Is there a gap in a qutrit chain with the moves 01 ↔ 21 and 02 ↔ 20?

Each site of an infinite chain has the states |0⟩, |1⟩, |2⟩, and H = Σhᵢ, where hᵢ acts on 2 consecutive sites as P₁ + P₂ + P₃, with orthogonal projectors on
P₁: 2|01⟩ − |21⟩
P₂: |02⟩ − |20⟩
P₃: |10⟩
Bound Δ, the infimum of the positive spectrum over all finite defects and domain walls between zero-energy states.

All bounds are rounded outwards (lower ones down, upper ones up).

The moves conserve the count N(1). Up to period 3, the repeating patterns on which no term acts are 0, 1 and 2.

On 3 sites, h₁+h₂ splits the strings on which it acts into connected classes:
001 021 201 221: [[8,−4,0,0], [−4,7,−5,0], [0,−5,13,−4], [0,0,−4,2]]/10, characteristic polynomial x(x − 1)(2x² − 4x + 1), eigenvalues 0, (2 − √2)/2, 1, (2 + √2)/2
002 020 200 (and 1 more with this spectrum): [[1,−1,0], [−1,2,−1], [0,−1,1]]/2, eigenvalues 0, 1/2, 3/2
010 210: [[9,−2], [−2,6]]/5, eigenvalues 1, 2
011 211 (and 1 more with this spectrum): [[4,−2], [−2,1]]/5, eigenvalues 0, 1
100 (and 1 more with this spectrum): 1
101 121: [[9,−2], [−2,1]]/5, characteristic polynomial 5x² − 10x + 1, eigenvalues (5 − 2√5)/5, (5 + 2√5)/5
102 120: [[3,−1], [−1,1]]/2, characteristic polynomial 2x² − 4x + 1, eigenvalues (2 − √2)/2, (2 + √2)/2

Lower bounds. Let εₘ be the least nonzero level of m consecutive terms with open ends. Terms more than 1 apart commute, so their products are ≥ 0, and ‖h‖ ≤ 1. Squaring the block and adding its translates, as Knabe did, then gives Δ ≥ (mεₘ − 1)/(m − 1), which no length below makes positive. A semidefinite program also looks for a γ for which H² − γH splits into positive m-term pieces and positive distant products, so Δ ≥ γ.
m | largest matrix | εₘ ≥ | in the class of | unknowns in the program | γ | seconds
2 | 4 | 0.1055 | 101 | 3 | none | 0.01
3 | 8 | 0.0527 | 1001 | 25 | none | 0.04
4 | 16 | 0.0353 | 10001 | 146 | none | 0.1
5 | 32 | 0.0266 | 100001 | – | not run | 0.06
6 | 64 | 0.0213 | 1000001 | – | not run | 0.1
7 | 128 | 0.0178 | 10000001 | – | not run | 0.3
8 | 256 | 0.0152 | 100000001 | – | not run | 1

Upper bounds. H maps a finite defect in such patterns only to other shapes and positions of it, and any positive level among these is at least Δ (z is the Bloch phase per step, tried at ±1). A search of hundreds of defects for low levels gave these examples:
- …111 000… cannot move. On it H = 1.
- …111 0 111… and …111 2 111… form a closed class, which stays in place. On it 5H = [[9,−2], [−2,1]]. Here the lowest level is (5 − 2√5)/5 ≤ 0.1056.
- …000 2 000… only hops, in steps of 1. On it 2H = 2 − z − z⁻¹. Its rank is 0 at z = 1 but 1 at z = −1. So a band rises continuously from zero, as about 0.50 times the squared change in wave number.

Hence Δ = 0, and no block of any length could give a positive bound.